Lower bounds from spin-reflection positivity for a 12-site piece of the triangular lattice in the attractive Hubbard model

The sites, with one orbital each, lie on a triangular grid:

 1   2   3       4   5
   6   7   8   9  10
            11  12

The 20 nearest-neighbour bonds are 1–2–3, 4–5, 6–7–8–9–10, 11–12, 1–6, 2–6, 2–7, 3–7, 3–8, 4–9, 4–10, 5–10, 8–11, 9–11, 9–12 and 10–12. The Hamiltonian is H = −t Σ hᵢⱼ + U Σ nᵢ↑nᵢ↓, where hᵢⱼ = Σσ (c†ᵢσ cⱼσ + h.c.) hops along a bond. Here t = −1 and U = −8, so energies are in units of |t|.

E(N) is the lowest energy of this finite lattice model with N electrons. We certify E(14) and its even neighbours.

Bounds are rounded outwards (lower ones down, upper ones up), unless marked ≈. Differences and percentages come from the printed numbers, and errors marked < are rounded up.

Every multiplet of 14 electrons has a state with seven of each spin. Its amplitudes form a 792×792 matrix W, indexed by the up and down occupations a and b. H acts as L(W) = TW + WT + D∘W, where T is the one-body operator for seven spinless fermions, ∘ multiplies entries and D(a, b) = −8a·b. So D is minus a Gram matrix.

Replacing a Hermitian W by |W| can't raise that term and changes no other, so some lowest state has W₀ ⪰ 0 (Lieb). If W ≻ 0 and L(W) ⪰ eW, then E(14) tr(W₀W) = tr(W₀L(W)) ≥ e tr(W₀W). This matrix form of Barta's bound needs only 792×792 factorizations for 627,264 amplitudes. The one-electron levels are −2.150, −1.797, −1.614, −1.533, −1, −0.563, −0.462, −0.116, 0.951, 1.684, 3.040 and 3.559. W = 1 has L(W) = 2T − 56, so the lowest seven give e ≈ 2×(−9.119) − 56 = −74.238. The best determinant found gives −59.95703 and a converged Lanczos vector −61.85166. Errors below are measured from the latter, as shares of the correlation energy between the two, 1.89463.

The matrix exp(−βT) is a number-projected BCS state, and multiplying its entries by exp(−gD), a Gutzwiller factor, keeps it positive. With tr W² = 1 and δ = 10⁻⁷ added to the diagonal, the largest e and the Rayleigh quotient bracket E(14) (a dash is below −200):

β | g = 0 | g = 0.05 | g = 0.1 | g = 0.2 | g = 0.3
0.1 | [−68.2, −59.3] | [−69.9, −58.4] | [−71.2, −57.7] | [−73, −56.8] | [−74, −56.3]
0.2 | [−64.1, −60.98] | [−66.5, −60.1] | [−68.6, −59.1] | [−71.4, −57.5] | [−73, −56.7]
0.3 | [−78, −61.11] | [−64.0, −61.09] | [−66.5, −60.2] | [−70.1, −58.2] | [−73, −57.0]
0.5 | [−150, −59.4] | [−70.8, −61.34] | [−63.5, −61.33] | [−68.1, −59.3] | [−71.1, −57.6]
1 | [–, −55.4] | [−96, −59.6] | [−68.3, −61.42] | [−65.9, −60.4] | [−69.5, −58.4]
2 | [–, −52.8] | [−113, −57.7] | [−80, −60.4] | [−70.3, −60.7] | [−69.7, −58.7]

The best lower bound here, at β = 0.5 and g = 0.1, errs by 87%, and the best upper bound, at β = 1 and g = 0.1, by 23%. Lanczos vectors grown from W = 1 needn't be positive, so δ is tuned for their lower bounds.

steps | least eigenvalue of W | δ | E(14) ≥ | error | E(14) ≤ | error
4 | −0.005 | 0.03 | −64.60 | 145% | −61.248 | 32%
8 | −0.01 | 0.03 | −65.44 | 189% | −61.721 | 6.9%
12 | −0.004 | 0.03 | −67.52 | 299% | −61.814 | 2.0%
16 | −0.003 | 0.03 | −67.77 | 312% | −61.839 | 0.67%
24 | −7×10⁻⁴ | 0.003 | −66.18 | 228% | −61.85099 | 0.035%
32 | −2×10⁻⁴ | 0.001 | −64.40 | 135% | −61.85159 | 0.0037%
48 | −7×10⁻⁶ | 3×10⁻⁵ | −62.33 | 25% | −61.85166 | <0.0006%

After 153 Lanczos steps, W's eigenvalues begin 0.368, 0.250, 0.239, 0.206 and 0.189. With δ = 10⁻⁹ it proves −61.85168 ≤ E(14) ≤ −61.85166, in 6.6 s. Other sectors go the same way.

N | size of W | free electrons | E(N) ≥ | E(N) ≤ | E(N) − E(N − 2)
8 | 495 | −14.188 | −36.4342 | −36.4341 | –
10 | 792 | −16.188 | −45.1215 | −45.1214 | [−8.6874, −8.6872]
12 | 924 | −17.314 | −53.5661 | −53.5660 | [−8.4447, −8.4445]
14 | 792 | −18.238 | −61.8517 | −61.8516 | [−8.2857, −8.2855]
16 | 495 | −18.470 | −69.8827 | −69.8826 | [−8.0311, −8.0309]
18 | 220 | −16.568 | −77.3319 | −77.3318 | [−7.4493, −7.4491]

So at N = 14 the next pair costs 0.2544 to 0.2548 more than the last, against 0.692 for free electrons.